BC¹⁰⁺ at a bond length of 1.5, lowest π state: from a local energy fitted at a few configurations to a proof

An electron moves around two fixed nuclei on the z axis: A, of charge 6, at z = −0.75, and B, of charge 5, at z = 0.75. Its distances are a from A and b from B. E is the lowest level with angular momentum 1 about the z axis. In atomic units, without the constant Coulomb energy between A and B,
  H = −∇²/2 + V, with V = −6/a − 5/b.
A large variational calculation gives E ≈ −7.88391 (computed), and the continuum for this symmetry starts at 0. The task is to prove a lower bound without a basis set.

The configurations are |a − b| ≤ 1.5 ≤ a + b. Let c = (a² + b² − 2.25)/(2ab), the cosine of the angle between the directions to A and B. The lowest state is unique and has no nodes beyond those that its symmetry forces, so it is χ times a function of a and b, where χ = x + iy. As ∇²χ = 0, ∇²(χf) = χΔf, where Δf = ∇²f + 2∇χ·∇f/χ. Then
  |∇a|² = 1, |∇b|² = 1, ∇a·∇b = c, Δa = 4/a, Δb = 4/b.

The local energy of φ = χ exp(−S) is
  W = Hφ/φ = V + ΔS/2 − |∇S|²/2.
For any state ψ of this form, integration by parts gives ⟨ψ|H − W|ψ⟩ = ∫|∇ψ − ψ∇φ/φ|²/2 ≥ 0, so E ≥ inf W (Barta's inequality). Here S must be finite inside the region. It may have cusps, but no kink across a surface, which would add a delta function to W. It is easy to choose the coefficients that maximize the lowest W on a sample of configurations, but that proves nothing, since the optimum tends to push W down wherever it is not sampled. So minimize W numerically to find a counterexample, a simple configuration where W is lower, add it to the sample, and optimize again. The coefficients are rounded one at a time, optimizing the rest again. Rounding can lower W a little. The final bound is a round number just below inf W, and its gap to E comes from the printed numbers. Where W can diverge, the constraint is that its leading coefficient is not negative. Limits are for ε → 0⁺.

Take S = αa + βb + γ ln(6.5 − a + b) + δ ln(1 + a + b) + η(a − b)⁴, for which
  ∂S/∂a = α + 4η(a − b)³ + δ/(1 + a + b) − γ/(6.5 − a + b),
  ∂S/∂b = β − 4η(a − b)³ + δ/(1 + a + b) + γ/(6.5 − a + b),
  ΔS = 4α/a + 16η(a − b)³/a + 4β/b − 16η(a − b)³/b + 24η(a − b)² − 24ηc(a − b)² + 4δ/(a(1 + a + b)) + 4δ/(b(1 + a + b)) − 2δ/(1 + a + b)² − 2δc/(1 + a + b)² − 4γ/(a(6.5 − a + b)) + 4γ/(b(6.5 − a + b)) − 2γ/(6.5 − a + b)² + 2γc/(6.5 − a + b)².
The last three terms of S were picked by scanning about 35 simple ones, with constants sized from the variational wave function. That scan already optimized S over all configurations, and proved E ≥ −7.938 with
  S = 7.87a − 3.904b + 35.2 ln(6.5 − a + b) − 0.7 ln(1 + a + b) + 0.014(a − b)⁴.
Here the coefficients are found again from a sample, and the known optimum's gap to E sets how finely to round, and when to stop.

Begin with a sample of typical configurations, drawn at random from the variational wave function and moved to the nearest points of a coarse grid:
  a = 2.95, b = 1.55 (on the side of B): W ≈ −5.2597 + 0.67797α + 1.2903β + 0.11885γ + 0.2928δ − 5.9754η − (0.70711α + 0.68468β − 0.0043967γ + 0.25305δ + 0.24612η)² − (0.17666β + 0.034639γ + 0.03212δ − 1.939η)²
  a = 1.5, b = 1 (on the side of B): W = −α²/2 − αβ/3 + αγ/9 − 8αδ/21 − αη/3 − β²/2 − βγ/9 − 8βδ/21 + βη/3 − γ²/54 + γη/9 − 16δ²/147 − η²/6 + 4α/3 + 2β + 5γ/54 + 124δ/147 + 5η/3 − 9
  a = 0.5, b = 1.5 (on the side of A): W = −α²/2 − αβ/6 + αγ/9 − 7αδ/18 + 10αη/3 − β²/2 − βγ/9 − 7βδ/18 − 10βη/3 − 2γ²/135 − 8γη/9 − 7δ²/54 − 40η²/3 + 4α + 4β/3 − 10γ/27 + 89δ/54 − 2η/3 − 46/3
  a = 1.25, b = 0.75 (on the side of B): W ≈ −11.467 + 1.6α + 2.6667β + 0.14815γ + 1.3185δ + 2.6667η − (0.70711α − 0.04714β − 0.12571γ + 0.21999δ + 0.37712η)² − (0.70553β + 0.11759γ + 0.23518δ − 0.35277η)²
  a = 0.75, b = 1.25 (on the side of A): W ≈ −12 + 2.6667α + 1.6β − 0.17415γ + 1.3185δ + 2.6667η − (0.70711α − 0.04714β − 0.10775γ + 0.21999δ − 0.37712η)² − (0.70553β + 0.10079γ + 0.23518δ + 0.35277η)²
  a = 1, b = 1.5 (on the side of A): W = −α²/2 − αβ/3 + 2αγ/21 − 8αδ/21 + αη/3 − β²/2 − 2βγ/21 − 8βδ/21 − βη/3 − 2γ²/147 − 2γη/21 − 16δ²/147 − η²/6 + 2α + 4β/3 − 16γ/147 + 124δ/147 + 5η/3 − 28/3

Round 1. The best coefficients for the sample are about η = 0.36, δ = 2.67, γ = 47.3, β = −6.88 and α = 8.409, and the lowest W in it is then −7.431. That is above the computed E, so W must be lower somewhere else.
A counterexample is a = ε, b = 1.5 + ε (at A), where
  εW → 2α − γ/4 + 4δ/5 − 27η − 6.
With these coefficients that is −8.6, so W → −∞. Add it to the sample.

Round 2. The best coefficients for the sample are about η = 0.012, δ = −0.64, γ = 31.7, β = −3.4735 and α = 7.3805, and the lowest W in it is then −7.886.
A counterexample is a = 1.5 + ε, b = ε (at B), where
  εW → 2β + 2γ/5 + 4δ/5 − 27η − 5.
With these coefficients that is −0.10, so W → −∞. Add it to the sample.

Round 3. The best coefficients for the sample are about η = 0.0123, δ = −0.68, γ = 32.6, β = −3.58 and α = 7.515, and the lowest W in it is then −7.892.
A counterexample is a = 1.477, b = 0.023 (between A and B, on the side of B), where
  W ≈ −221.454 + 1.3541α + 86.9565β + 16.8859γ + 35.3242δ − 1001.8η − (0.707107α − 0.707107β − 0.280264γ + 17.3887η)².
With these coefficients that is −9.61. Add it to the sample.

Round 4. The best coefficients for the sample are about η = 0.0125, δ = −0.7, γ = 33, β = −3.625 and α = 7.574, and the lowest W in it is then −7.894.
A counterexample is a = 1.4, b = 0.1 (between A and B, on the side of B), where
  W ≈ −54.2857 + 1.42857α + 20β + 3.49746γ + 8.57143δ − 122.646η − (0.707107α − 0.707107β − 0.271964γ + 12.4281η)².
With these coefficients that is −8.894. Add it to the sample.

Round 5. The best coefficients for the sample are about η = 0.0129, δ = −0.76, γ = 34.3, β = −3.776 and α = 7.766, and the lowest W in it is then −7.902.
A counterexample is a = 1.3, b = 0.2 (between A and B, on the side of B), where
  W ≈ −29.6154 + 1.53846α + 10β + 1.49836γ + 4.61538δ − 16.0092η − (0.707107α − 0.707107β − 0.261891γ + 7.52927η)².
With these coefficients that is −8.273. Add it to the sample.

Round 6. The best coefficients for the sample are about η = 0.0134, δ = −0.84, γ = 35.9, β = −3.96 and α = 8.006, and the lowest W in it is then −7.913.
A counterexample is a = 1/ε + 1.5, b = 1/ε (far away, on the axis, on the side of B), where
  W → −α²/2 − αβ − β²/2.
With these coefficients that is −8.185. Add it to the sample.

Round 7. The best coefficients for the sample are about η = 0.013, δ = −0.71, γ = 34.7, β = −3.82 and α = 7.797, and the lowest W in it is then −7.914.
A counterexample is a = 1, b = 2.5 (on the axis, on the side of A), where
  W ≈ −8 + 2α + 0.8β − 0.15γ + 0.5235δ − 16.2η − (0.7071α + 0.7071β + 0.3143δ)².
With these coefficients that is −7.952. Add it to the sample.

Round 8. The best coefficients for the sample are about η = 0.0139, δ = −0.72, γ = 35.4, β = −3.931 and α = 7.9007, and the lowest W in it is then −7.916.
A counterexample is a = 0.35, b = 1.15 (between A and B, on the side of A), where
  W ≈ −21.491 + 5.7143α + 1.7391β − 0.58207γ + 2.9814δ + 7.2189η − (0.70711α − 0.70711β − 0.19373γ − 2.8963η)².
With these coefficients that is −7.987. Add it to the sample.

Round 9. The best coefficients for the sample are about η = 0.0138, δ = −0.66, γ = 35, β = −3.889 and α = 7.826, and the lowest W in it is then −7.916.
A counterexample is a = 0.2, b = 1.7 (on the axis, on the side of A), where
  W ≈ −32.9412 + 10α + 1.17647β − 1.10294γ + 3.61614δ − 119.118η − (0.707107α + 0.707107β + 0.48766δ)².
With these coefficients that is −7.951. Add it to the sample.

Round 10. The best coefficients for the sample are about η = 0.0134, δ = −0.66, γ = 34.9, β = −3.875 and α = 7.813, and the lowest W in it is then −7.917.
A counterexample is a = 1.4, b = 0.4 (on the side of B), where
  W ≈ −16.786 + 1.4286α + 5β + 0.61246γ + 2.1832δ − 0.89286η − (0.70711α − 0.082075β − 0.14349γ + 0.22323δ + 3.1567η)² − (0.70233β + 0.1277γ + 0.25083δ − 2.8093η)².
With these coefficients that is −7.957. Add it to the sample.

Round 11. The best coefficients for the sample are about η = 0.0136, δ = −0.66, γ = 35.23, β = −3.916 and α = 7.8564, and the lowest W in it is then −7.921.
A counterexample is a = 0.7, b = 1.5 (on the side of A), where
  W ≈ −11.9048 + 2.85714α + 1.33333β − 0.223128γ + 1.18908δ + 2.76724η − (0.707107α + 0.164992β − 0.0742624γ + 0.272531δ − 1.11025η)² − (0.687588β + 0.0941902γ + 0.214871δ + 1.40818η)².
With these coefficients that is −7.942. Add it to the sample.

Round 12. The best coefficients for the sample are about η = 0.0165, δ = −0.7, γ = 36, β = −4.038 and α = 8.003, and the lowest W in it is then −7.934.
A counterexample is a = 0.4, b = 1.1 (between A and B, on the side of A), where
  W ≈ −19.5455 + 5α + 1.81818β − 0.480499γ + 2.72727δ + 7.39455η − (0.707107α − 0.707107β − 0.196419γ − 1.9403η)².
With these coefficients that is −7.949. Add it to the sample.

Round 13. The best coefficients for the sample are about η = 0.016, δ = −0.69, γ = 35.8, β = −4.01 and α = 7.971, and the lowest W in it is then −7.934.
A counterexample is a = 0.9, b = 1.6 (on the side of A), where
  W ≈ −9.7917 + 2.2222α + 1.25β − 0.14682γ + 0.87868δ + 2.2594η − (0.70711α + 0.27499β − 0.060017γ + 0.2806δ − 0.59287η)² − (0.65145β + 0.090479γ + 0.18613δ + 0.89378η)².
With these coefficients that is −7.941. Add it to the sample.

Round 14. The best coefficients for the sample are about η = 0.014, δ = −0.7, γ = 35.2, β = −3.904 and α = 7.87, and the lowest W in it is then −7.936.
No configuration is much lower now. With S = 7.87a − 3.904b + 35.2 ln(6.5 − a + b) − 0.7 ln(1 + a + b) + 0.014(a − b)⁴, the inequality W ≥ −7.94, with its denominators cleared, was verified rigorously for all configurations by Bernstein subdivision. That proves E ≥ −7.94, which leaves a gap of 0.056 to the computed E. This bound is worse than the −7.938 that the scan had already proved, but only by rounding, as S is the same. Without rounding, the lowest W in the sample could reach −7.934 (computed). So no coefficients can give more than about that, and the rest of the gap needs more terms.